Ground-state energy of a 4:1 mixture of point ions with Z = 1 and 5 in 2 dimensions

Classical point ions of the species P and Q, with charges Z = 1 and 5, fill a plane in the proportions 4:1. The pair energy is Z_i Z_j/r. A rigid background of charge density −1 neutralizes them, so a formula unit takes the area 9. Bound E₀, the infimum of the energy per formula unit P₄Q over all periodic arrangements, with any cell.

Bounds are rounded outwards (lower ones down, upper ones up). Gaps and other differences come from the printed bounds.

Write 1/r = ∫ exp(−τr²) dτ/√(πτ). Each Gaussian is nonnegative and so is its transform, so it contributes at least the larger of 0 and ½[9π/τ − 29], from the mean density and ΣZ² = 29, before the background removes the first term. They cross at τ = (9/29)π. Integrating gives Onsager's smearing bound, E₀ ≥ −2 × 29 × √(9/29) ≥ −32.32.

Neutral crystals can coexist as thick slabs, and their energies add. The table gives Ewald energies per particle. It has the pure crystals and the best compounds tried (overall or for this composition), whose free parameters are tuned within a range.
formula | structure type | if unmixed | change | value, at most
P | triangular | – | – | −1.96051
Q | triangular | – | – | −21.91923
PQ | checkerboard | −11.93987 | −0.059 | −11.99865
PQ₂ | double rows (b/a = 3.73) | −15.26632 | −0.040 | −15.30637
P₂Q | double rows (b/a = 2.52) | −8.61342 | −0.063 | −8.67634
P₂Q | centred honeycomb | −8.61342 | −0.045 | −8.65804
P₄Q | squares in squares | −5.95225 | −0.047 | −5.99921
P₆Q | triangles in triangles | −4.81176 | −0.019 | −4.83033
The lowest combination with the right composition is P₄Q, with E ≤ −29.9960. Here P₄Q is p4mm with a = 3.000, Q at (0, 0), P at (0.238, 1/2).

More generally, replace each pair energy by a smooth h_ij(r) that is no larger. If the matrix of Fourier transforms ĥ_ij(k) is positive semidefinite, the sum of h over all pairs and self-pairs is a sum of squares over k, so keeping k = 0 alone gives E₀ ≥ [Σ n_i n_j ∫(h_ij − v_ij)/9 − Σ n_i h_ii(0)]/2, where n = 4, 1 and v_ij is the true pair energy. A semidefinite program takes h_ij as a Gaussian-smoothed pair energy plus a polynomial in r² times a Gaussian, and interval arithmetic verifies it. Its dual is the relaxed optimum, a set of neighbour shells (uncertified, and counted only above 0.02 neighbours) that no crystal need have. The table has the nearest shell of each kind of pair. Gaps are relative to the size of the upper bound.
method | P around P | Q around P | Q around Q | lower bound | gap | seconds (per Gaussian width)
Gaussians | – | – | – | −32.32 | 7.7% | –
degree 3 | 3.28 at 1.15 | 3.19 at 1.84 | – | −30.160 | 0.55% | 0.2
degree 7 | 2.79 at 1.14 | 2.43 at 1.73 | – | −30.0656 | 0.23% | 0.2
degree 15 | 2.83 at 1.14 | 2.34 at 1.72 | 6.48 at 3.25 | −30.0608 | 0.22% | 0.6
degree 25 | 2.85 at 1.14 | 2.33 at 1.72 | 6.01 at 3.23 | −30.0605 | 0.22% | 1.1
So −30.0605 ≤ E₀ ≤ −29.9960. For comparison, P₄Q has 2 P around P at 1.11, 2 Q around P at 1.66 and 4 Q around Q at 3.00.

Do the species mix? For one species with Z = 1 at density 1, the same method proves an energy ε of at least −1.9605158 per particle. By scaling, a fully separated state, whatever its crystals, has E ≥ Σ n Z^(3/2) ε ≥ −29.7613, and the pure crystals above give E ≤ −29.7612. The combination above is lower, so mixing saves between 0.2347 and 0.2993 per formula unit.